12 particles with the Coulomb repulsion 1/r in a periodic 2D cell

12 identical classical particles lie in a periodic cell of area 12, which is a square. They and their images interact by v(r) = 1/r, in a uniform neutralizing background. Enclose e₀, the least value of the energy per particle e.

Bounds, including those on the frustration, are rounded outwards (lower ones down, upper ones up) after allowing for numerical error, which can move even a round value. Gaps come from the printed bounds.

The edges are 3.464, 3.464, and the wave exp(2πik·x) with indices (n₁ n₂) has k² = q/12, where q = n₁² + n₂². Take Ewald's split v = s + w with s = erfc(√π r)/r, and let a hat denote the Fourier transform. Then e = b + ½ Σ s(r) + ½ Σ m ŵ(k). The first sum is over a particle's partners and images, averaged over particles, and the second over k ≠ 0, with m = |Σ exp(2πik·x)|²/144. The constant is b = [−ŝ(0) − w(0)]/2 = −2. Both sums are nonnegative, so e₀ ≥ −2.0001.

A Bravais lattice fits if its reciprocal basis has integer indices with determinant ±12. The best found are:
basis | q | first three r (partners) | ½ Σ s | ½ Σ m ŵ | e, at most
(2 3) (2 −3) | 13, 13 | 1.041 (4), 1.155 (2), 1.732 (2) | 0.020749333 | 0.020749333 | −1.95850133
(1 3) (4 0) | 10, 16 | 0.913 (2), 1.155 (2), 1.225 (2) | 0.0293 | 0.0293 | −1.9414
(3 0) (1 4) | 9, 17 | 0.866 (2), 1.19 (2), 1.291 (2) | 0.03795 | 0.03795 | −1.9241
(3 0) (0 4) | 9, 16 | 0.866 (2), 1.155 (2), 1.443 (4) | 0.0383 | 0.0383 | −1.9234
None of 304 numerical descents beats the first.

Following Delsarte and Yudin, move a function g(x) = Σ g_k cos(2πk·x)/12 from the first sum to the second. Both stay nonnegative if g lies below s summed over images and g_k ≥ −ŵ(k), and the bound rises by [g₀ − g(0)]/2. Linear programs find g, and Taylor bounds on boxes prove the inequality. Gaps are relative to the 0.0415 between b and the upper bound. Unused waves have g_k = 0, so their ½ Σ m ŵ is dropped, which is listed for the best trial on the same scale. The relaxed (dual) optimum can give an unused wave an impossible m ≤ −0.002, and the first with k² < 5.5 is named.
q up to | waves | lower bound | gap | dropped | violated | seconds
4 | 12 | −1.9927 | 82% | 50% | m(2 1) = −0.23 | 0.1
8 | 24 | −1.9798 | 51% | 50% | m(3 0) = −0.26 | 0.1
13 | 44 | −1.96392 | 13% | 7.9% | m(4 2) = −0.23 | 0.1
26 | 88 | −1.958939 | 1.1% | under 0.1% | m(5 2) = −0.15 | 0.2
40 | 128 | −1.95850287 | 0.0037% | under 0.1% | – | 0.07 (second of two passes)
58 | 184 | −1.95850144 | 0.00027% | under 0.1% | – | 0.08
So −1.95850144 ≤ e₀ ≤ −1.95850133. The smallest gaps also reflect the solver's tolerance, which tightens from row to row.

Some waves of the best certificate, with m averaged over those related by symmetry (uncertified; 0 means zero within the solvers' tolerance):
indices | number | q | k | ŵ | ŵ + g_k | m, relaxed | m, trial
(1 0) | 4 | 1 | 0.289 | 1.63 | 1.61 | 0 | 0
(1 1) | 4 | 2 | 0.408 | 0.750 | 0.722 | 0 | 0
(2 0) | 4 | 4 | 0.577 | 0.256 | 0.222 | 0 | 0
(2 1) | 8 | 5 | 0.645 | 0.164 | 0.121 | 0 | 0
(2 2) | 4 | 8 | 0.816 | 0.0498 | 0.0146 | 0 | 0
(3 0) | 4 | 9 | 0.866 | 0.0346 | 0.0016 | 0 | 0
(3 1) | 8 | 10 | 0.913 | 0.0242 | 1.4×10⁻⁶ | 0 | 0
(3 2) | 8 | 13 | 1.041 | 0.00872 | 0 | 0.50 | 0.50
(4 0) | 4 | 16 | 1.155 | 0.00329 | 0 | 0.50 | 0.50
(4 1) | 8 | 17 | 1.190 | 0.00239 | 5.3×10⁻⁷ | 0 | 0
(3 3) | 4 | 18 | 1.225 | 0.00175 | 2.0×10⁻⁵ | 0 | 0
(4 2) | 8 | 20 | 1.291 | 0.000939 | 0.0017 | 0 | 0

The infinite triangular crystal has e = −1.96051579. This cell provably frustrates it, by between 0.00201 and 0.00202 per particle.